The best order of 9 unequal parallel dipoles in a linear harmonic trap

9 classical particles move on the x axis: 5 of kind A (moment q = 1, trap energy 0.5x² + 0.1x), 2 of kind B (moment q = 1, trap energy 0.5x² − 0.5x) and 2 of kind C (moment q = 3, trap energy 1.5x² − 0.6x). A pair at distance r adds qq′/r³. Find the order in the ground state, and enclose its energy E₀.

Bounds, including the cost of other orders, are rounded outwards (lower ones down, upper ones up), and the closest rival's energy down and its slack up. Percentages come from the printed bounds.

In a fixed order each pair energy is convex in x′ − x, so it lies above its tangent at trial positions, a constant force 3qq′/r⁴. The particles then decouple. With G the net force on one from the others and the linear term, minimizing kx²/2 − Gx, where k = q, gives E ≥ E_trial − Σ (kx − G)²/(2k) for that whole order. Take AAAACCABB at −3.875, −2.904, −2.048, −1.235, −0.21, 1.074, 2.137, 3.021, 4.012. For each later particle, a row gives the distance, the pair energy and the force on that particle.
A₁ | 0.971, 1.0923, 3.37477 | 1.827, 0.16398, 0.26926 | 2.64, 0.05435, 0.06176 | 3.665, 0.06094, 0.04988 | 4.949, 0.02475, 0.015 | 6.012, 0.0046, 0.0023 | 6.896, 0.00305, 0.00133 | 7.887, 0.00204, 0.00078
A₂ | 0.856, 1.59433, 5.58761 | 1.669, 0.2151, 0.38663 | 2.694, 0.15344, 0.17086 | 3.978, 0.04766, 0.03594 | 5.041, 0.00781, 0.00465 | 5.925, 0.00481, 0.00243 | 6.916, 0.00302, 0.00131
A₃ | 0.813, 1.86092, 6.86687 | 1.838, 0.48315, 0.78861 | 3.122, 0.09859, 0.09474 | 4.185, 0.01364, 0.00978 | 5.069, 0.00768, 0.00454 | 6.06, 0.00449, 0.00222
A₄ | 1.025, 2.7858, 8.15356 | 2.309, 0.2437, 0.31663 | 3.372, 0.02608, 0.0232 | 4.256, 0.01297, 0.00914 | 5.247, 0.00692, 0.00396
C₅ | 1.284, 4.25155, 9.93353 | 2.347, 0.23205, 0.29661 | 3.231, 0.08894, 0.08258 | 4.222, 0.03986, 0.02832
C₆ | 1.063, 2.49759, 7.04871 | 1.947, 0.40647, 0.62629 | 2.938, 0.11829, 0.12079
A₇ | 0.884, 1.44758, 4.91261 | 1.875, 0.1517, 0.24273
B₈ | 0.991, 1.02749, 3.11047
particle | G | kx | slack
A₁ | −3.87508 | −3.875 | 3.20×10⁻⁹
A₂ | −2.91466 | −2.904 | 5.68×10⁻⁵
A₃ | −2.00989 | −2.048 | 0.000726
A₄ | −1.29123 | −1.235 | 0.00158
C₅ | −0.57813 | −0.63 | 0.000448
C₆ | 3.20005 | 3.222 | 8.03×10⁻⁵
A₇ | 2.12991 | 2.137 | 2.51×10⁻⁵
B₈ | 3.02845 | 3.021 | 2.78×10⁻⁵
B₉ | 4.01058 | 4.012 | 1.01×10⁻⁶
The rows' pair energies sum to 1.40601 + 2.02617 + 2.46847 + 3.07547 + 4.6124 + 3.02235 + 1.59928 + 1.02749, and the trap adds 26.44783. The minimum for AAAACCABB is therefore in [45.6825, 45.6855].

trial for AAAACCABB | lower | upper | gap/E₀
equal spacing 1 from −4, matched to the equilibrium | −74 | 49 | 269%
equilibrium rounded to 0.1 | 39.8 | 45.9 | 13%
equilibrium rounded to 0.01 | 45.53 | 45.69 | 0.35%
equilibrium rounded to 0.001 | 45.6825 | 45.6855 | 0.0066%

The closest rival, AAAAACCBB, taken at −3.998, −3.035, −2.189, −1.393, −0.616, 0.385, 1.689, 2.85, 3.861, has the unbalanced forces 0.006, −0.021, 0.011, −0.001, 0.036, −0.039, −0.002, 0.014, −0.008, so it can't go below its energy less its slack, 45.981 − 0.002 = 45.979. Certifying all 756 orders at their equilibria, in interval arithmetic, took 1.7 s. The table has the lowest 14 and the highest two.
rank | order | spacings | E, at least
1 | AAAACCABB | 0.97, 0.86, 0.81, 1.03, 1.28, 1.06, 0.88, 0.99 | 45.6854
2 | AAAAACCBB | 0.96, 0.85, 0.80, 0.78, 1.00, 1.30, 1.16, 1.01 | 45.980
3 | AAAACACBB | 0.97, 0.85, 0.81, 1.02, 1.00, 1.02, 1.15, 1.01 | 46.093
4 | AAAACCBAB | 0.97, 0.86, 0.81, 1.03, 1.28, 1.07, 0.86, 0.99 | 46.209
5 | AAACACABB | 0.98, 0.87, 1.06, 1.00, 1.00, 1.06, 0.88, 0.99 | 46.371
6 | AAACCAABB | 0.98, 0.87, 1.07, 1.28, 1.01, 0.81, 0.87, 0.98 | 46.597
7 | AAAACCBBA | 0.97, 0.86, 0.81, 1.03, 1.28, 1.07, 0.86, 0.95 | 46.79
8 | AAACACBAB | 0.98, 0.87, 1.06, 1.00, 1.00, 1.06, 0.86, 0.99 | 46.89
9 | AAACCABAB | 0.98, 0.87, 1.07, 1.28, 1.01, 0.81, 0.85, 0.98 | 47.11
10 | AAACAACBB | 0.98, 0.87, 1.06, 0.98, 0.76, 1.00, 1.15, 1.00 | 47.17
11 | AAAACBCAB | 0.97, 0.85, 0.81, 1.02, 1.00, 1.01, 1.13, 1.01 | 47.38
12 | AAACACBBA | 0.98, 0.87, 1.06, 1.00, 1.00, 1.06, 0.86, 0.95 | 47.47
13 | AAACCBAAB | 0.98, 0.87, 1.07, 1.28, 1.01, 0.80, 0.85, 0.98 | 47.59
14 | AAACCABBA | 0.98, 0.87, 1.07, 1.28, 1.01, 0.81, 0.85, 0.94 | 47.68
755 | CBABAAAAC | 1.02, 0.74, 0.72, 0.70, 0.71, 0.72, 0.75, 1.03 | 65.10
756 | CBBAAAAAC | 1.02, 0.74, 0.71, 0.70, 0.71, 0.72, 0.75, 1.03 | 65.53
The first equilibrium's energy is at most 45.6855. So 45.6854 ≤ E₀ ≤ 45.6855, and the ground state is AAAACCABB. Any other order costs at least 0.29 more, about 0.63% of E₀.